Weighted cluster bounds for the spinless t–V model on the chain at n = 3/8

Spinless fermions move on an infinite one-dimensional lattice. The bonds are j–(j+1). Each site has two bonds.

  H = Σ_bonds [−t T_ij + V n_i n_j],

with T_ij = c†_i c_j + h.c. and n_i = c†_i c_i. Here t = 1 and V = 1. There are n = 3/8 fermions per site, and e is the ground-state energy per site. How well do clusters of 2 to 14 sites bound e from below?

Bounds are rounded outwards (lower ones down, upper ones up). Unless stated otherwise, gaps and percentages come from the printed numbers.

Single bonds. First write H as a sum of two-site operators h.
  1 per cell: h = −T_12 + n_1 n_2. With N = 0 to 2 fermions the lowest levels are 0, −1 and 1.
A bond holds N = 3/4 on average, and the cheapest mixture has N = 0 and 1, with weights 1/4 and 3/4, so e ≥ 1/4 × (0) + 3/4 × (−1) = −0.7500.

Upper bounds come from trial states. Uncorrelated sites, filled at random, have energy 9/64. A Hartree–Fock state with about equal densities on all sites gives e ≤ −0.53401. Matrix-product states of bond dimension 16, 40 and 100 give e ≤ −0.54224, −0.54232 and −0.54233. A gap is the distance from a lower bound to −0.54233, relative to the energy 9/64 + 0.54233 ≈ 0.68296 gained over the uncorrelated sites.

Anderson's clusters. Averaging a ground state over the lattice's symmetries keeps its energy and gives equivalent terms equal means. So if a cluster operator h has the same total coefficient, for each type of term, as one cell of H − μ Σ n_i, then e − 0.375μ = ⟨h⟩, which is at least the lowest level λ of h over all sectors of particle number. Each bound has its own best μ, and a cluster's means refer to a mixture of the lowest states of h with the right density. The table gives the lower bound on e when each total is shared equally, and when the shares are optimized.
row | sites | bonds | largest sector | equal weights | optimized | gap | seconds
(a) | 0 1 2 | 2 | 3 | −0.68122 | −0.66527 | 18% | <0.1
(b) | 0 1 2 3 | 3 | 6 | −0.60301 | −0.59188 | 7.3% | <0.1
(c) | 0 1 2 3 4 | 4 | 10 | −0.62034 | −0.58613 | 6.4% | <0.1
(d) | 0 1 2 3 4 5 | 5 | 20 | −0.59340 | −0.57020 | 4.1% | 0.1
(e) | 0 1 2 3 4 5 6 | 6 | 35 | −0.58359 | −0.56179 | 2.8% | 0.1
(f) | 0 1 2 3 4 5 6 7 | 7 | 70 | −0.59486 | −0.56177 | 2.8% | 0.2
(g) | 0 1 2 3 4 5 6 7 8 | 8 | 126 | −0.57486 | −0.55477 | 1.8% | 0.2
(h) | 0 1 2 3 4 5 6 7 8 9 | 9 | 252 | −0.57456 | −0.55299 | 1.6% | 0.5
(i) | 0 1 2 3 4 5 6 7 8 9 10 11 | 11 | 924 | −0.56719 | −0.54953 | 1.1% | 1
(j) | 0 1 2 3 4 5 6 7 8 9 10 11 12 13 | 13 | 3432 | −0.56533 | −0.54801 | 0.83% | 5
With equal weights (c) and (f) each lose to some smaller cluster. Optimized, (e) with 7 sites beats every equal-weight row.

Number the sites as listed, from 1. Row (a) has bonds 12 23. Its optimized weights, at μ = 0.17, round to
  h = −(T_12 + T_23)/2 + (n_1 n_2 + n_2 n_3)/2 − 0.32(n_1 + n_3)/2 + 0.15 n_2.
With 0, 1, 2, … fermions the lowest levels are about 0.00, −0.729, −0.730, 0.83. The proved minimum gives e ≥ −0.72988 + 0.17 × 0.375 = −0.66613. A separate certificate, not shown, has less rounded coefficients, and its own minimum over all particle numbers gives −0.66527.

Row (c) has bonds 12 23 34 45. Its optimized weights, at μ = −0.63, round to
  h = −0.28(T_12 + T_45)/2 − 0.72(T_23 + T_34)/2 + 0.4(n_1 n_2 + n_4 n_5)/2 + 0.6(n_2 n_3 + n_3 n_4)/2 + 0.1(n_1 + n_5)/2 + 0.3(n_2 + n_4)/2 + 0.23 n_3.
The levels are about 0.00, −0.348, −0.350, −0.20, 0.36, 1.63. The proved minimum gives e ≥ −0.35019 − 0.63 × 0.375 = −0.58644. A separate certificate with less rounded coefficients gives −0.58613.

Row (d) has bonds 12 23 34 45 56. Its optimized weights, at μ = −0.21, round to
  h = −0.2(T_12 + T_56)/2 − 0.49(T_23 + T_45)/2 − 0.31 T_34 + 0.24(n_1 n_2 + n_5 n_6)/2 + 0.46(n_2 n_3 + n_4 n_5)/2 + 0.3 n_3 n_4 − 0.04(n_1 + n_6)/2 + 0.08(n_2 + n_5)/2 + 0.17(n_3 + n_4)/2.
The levels are about 0.00, −0.38, −0.492, −0.491, −0.32, 0.19, 1.21. The proved minimum gives e ≥ −0.49155 − 0.21 × 0.375 = −0.57030. A separate certificate with less rounded coefficients gives −0.57020.

Row (g) has bonds 12 23 34 45 56 67 78 89. In its certificate, at μ = −0.279, h is the sum over rows of the coefficient times the average of the operators.
operators | equal share | mean at equal shares (uncertified) | optimized coefficient, rounded
T_ij, total −1:
  T_12, T_89 | 1/4 | 0.75 | −0.075
  T_23, T_78 | 1/4 | 0.56 | −0.198
  T_34, T_67 | 1/4 | 0.51 | −0.326
  T_45, T_56 | 1/4 | 0.60 | −0.401
n_i n_j, total 1:
  n_1 n_2, n_8 n_9 | 1/4 | 0.01 | 0.088
  n_2 n_3, n_7 n_8 | 1/4 | 0.05 | 0.197
  n_3 n_4, n_6 n_7 | 1/4 | 0.04 | 0.321
  n_4 n_5, n_5 n_6 | 1/4 | 0.04 | 0.394
n_i, total 0.279:
  n_1, n_9 | 2/9 | 0.35 | −0.006
  n_2, n_8 | 2/9 | 0.45 | 0.031
  n_3, n_7 | 2/9 | 0.31 | 0.077
  n_4, n_6 | 2/9 | 0.38 | 0.113
  n_5 | 1/9 | 0.38 | 0.064
The levels are about 0.00, −0.28, −0.408, −0.450, −0.450, −0.40, −0.25, 0.04, 0.53, 1.28. The proved minimum gives e ≥ −0.45034 − 0.279 × 0.375 ≥ −0.55497. A separate certificate with less rounded coefficients gives −0.55477. Equal weights let ⟨T_12⟩ exceed ⟨T_34⟩ by 0.24, and the optimum brings both to about 0.59.

Reweighting (g) gains 0.02009, or 62% of its gap at equal weights. By the unrounded bounds of separate runs, reweighting only T_ij gives 58% of that gain, only n_i n_j gives 26% and only n_i gives 23%. Reweighting all but T_ij gives 61%, all but n_i n_j gives 92% and all but n_i gives 93%.

The gap 0.01244 of (g) splits among the terms of H by the difference of their uncertified means:
term | coefficient per site | mean in the bound | in the best trial state | part of the gap
T_ij | −1 | 0.59089 | 0.58074 | 0.01015
n_i n_j | 1 | 0.03612 | 0.03840 | 0.00228
These approximate parts add up to 0.01243.

Result: −0.54801 ≤ e ≤ −0.54233, a gap of 0.83%. The lower bound comes from row (j), by a separate certificate that is not shown. The best mean-field energy found, −0.53401, is too high by 0.00832 to 0.01400.